A triangle in the magnetic field B = 3

The vertices are (0, 0), (4, 3) and (1, 4). Bound the lowest eigenvalue λ₁ of the continuum (−i∇ − A)², with curl A = B and hard walls.

Bounds, including that on |A|, are rounded outwards (lower ones down, upper ones up). Percentages come from the printed bounds.

The flux is 3×6.5/2π = 3.10 quanta. Take A = B(0.2x − 0.5y + 1, 0.5x − 0.2y − 0.4).

corner | A/B | squared
(0, 0) | (1, −0.4) | 1.16
(4, 3) | (0.3, 1) | 1.09
(1, 4) | (−0.8, −0.7) | 1.13

So |A| ≤ 1.08B, and by the triangle inequality no √λₙ moves faster than 1.08 per unit of B. If the bound so carried for level n exceeds Ritz value n − 1, Lehmann–Goerisch restores tight lower bounds below n. Each step thus spends at least one level. At B = 0, where Lehmann–Goerisch starts the chain from Liu's bound on a higher level, 3.7872 ≤ λ₁ ≤ 3.7873. Each row carries one bound to the next field, checks it against the Ritz value below it, and encloses λ₁ there.

at the old B | new B | carried bound | Ritz | λ₁
λ₂₅ ≥ 62.54 | 0.04 | (√62.54 − 0.0432)² ≥ 61.85 | λ₂₄ ≤ 58.09 | 3.787 to 3.788
λ₂₂ ≥ 55.99 | 0.1 | (√55.99 − 0.0648)² ≥ 55.02 | λ₂₁ ≤ 51.83 | 3.788 to 3.789
λ₂₀ ≥ 50.80 | 0.28 | (√50.80 − 0.1944)² ≥ 48.06 | λ₁₉ ≤ 46.50 | 3.793 to 3.794
λ₁₇ ≥ 44.86 | 0.48 | (√44.86 − 0.216)² ≥ 42.01 | λ₁₆ ≤ 41.18 | 3.806 to 3.807
λ₁₆ ≥ 40.89 | 0.5 | (√40.89 − 0.0216)² ≥ 40.61 | λ₁₅ ≤ 40.08 | 3.807 to 3.808
λ₁₅ ≥ 39.69 | 0.74 | (√39.69 − 0.2592)² ≥ 36.49 | λ₁₄ ≤ 36.04 | 3.832 to 3.833
λ₁₄ ≥ 35.84 | 0.8 | (√35.84 − 0.0648)² ≥ 35.06 | λ₁₃ ≤ 34.70 | 3.840 to 3.841
λ₁₃ ≥ 34.49 | 0.96 | (√34.49 − 0.1728)² ≥ 32.49 | λ₁₂ ≤ 31.99 | 3.863 to 3.864
λ₁₂ ≥ 31.82 | 1.08 | (√31.82 − 0.1296)² ≥ 30.37 | λ₁₁ ≤ 30.18 | 3.883 to 3.884
λ₁₁ ≥ 29.90 | 1.28 | (√29.90 − 0.216)² ≥ 27.58 | λ₁₀ ≤ 27.47 | 3.922 to 3.923
λ₁₀ ≥ 27.21 | 1.4 | (√27.21 − 0.1296)² ≥ 25.87 | λ₉ ≤ 25.60 | 3.949 to 3.950
λ₉ ≥ 25.52 | 1.7 | (√25.52 − 0.324)² ≥ 22.35 | λ₈ ≤ 22.22 | 4.025 to 4.026
λ₈ ≥ 22.14 | 1.82 | (√22.14 − 0.1296)² ≥ 20.93 | λ₇ ≤ 20.80 | 4.059 to 4.060
λ₇ ≥ 20.76 | 2.1 | (√20.76 − 0.3024)² ≥ 18.09 | λ₆ ≤ 17.91 | 4.148 to 4.149
λ₆ ≥ 17.88 | 2.4 | (√17.88 − 0.324)² ≥ 15.24 | λ₅ ≤ 15.11 | 4.257 to 4.258
λ₅ ≥ 15.09 | 2.62 | (√15.09 − 0.2376)² ≥ 13.30 | λ₄ ≤ 13.17 | 4.345 to 4.346
λ₄ ≥ 13.15 | 3 | (√13.15 − 0.4104)² ≥ 10.34 | λ₃ ≤ 10.04 | 4.51383 to 4.51384

After 17 steps with 526 quintic functions (8.3 s), 4.51383 ≤ λ₁ ≤ 4.51384, a width of 0.0014% of the magnetic shift, which is about 4.51384 − 3.7872 = 0.72664. Also 7.140 ≤ λ₂ ≤ 7.141 and 10.03 ≤ λ₃ ≤ 10.04. The Landau bound λ₁ ≥ B reaches 66% of λ₁, and the diamagnetic bound, which is the field-free 3.7872, reaches 84%. Uncertified, the field-free state has the position covariance C ≈ [0.197, 0.053; 0.053, 0.195], so its shift B² det C/tr C ≈ 0.817 in the best linear gauge is 1.12 times the true one.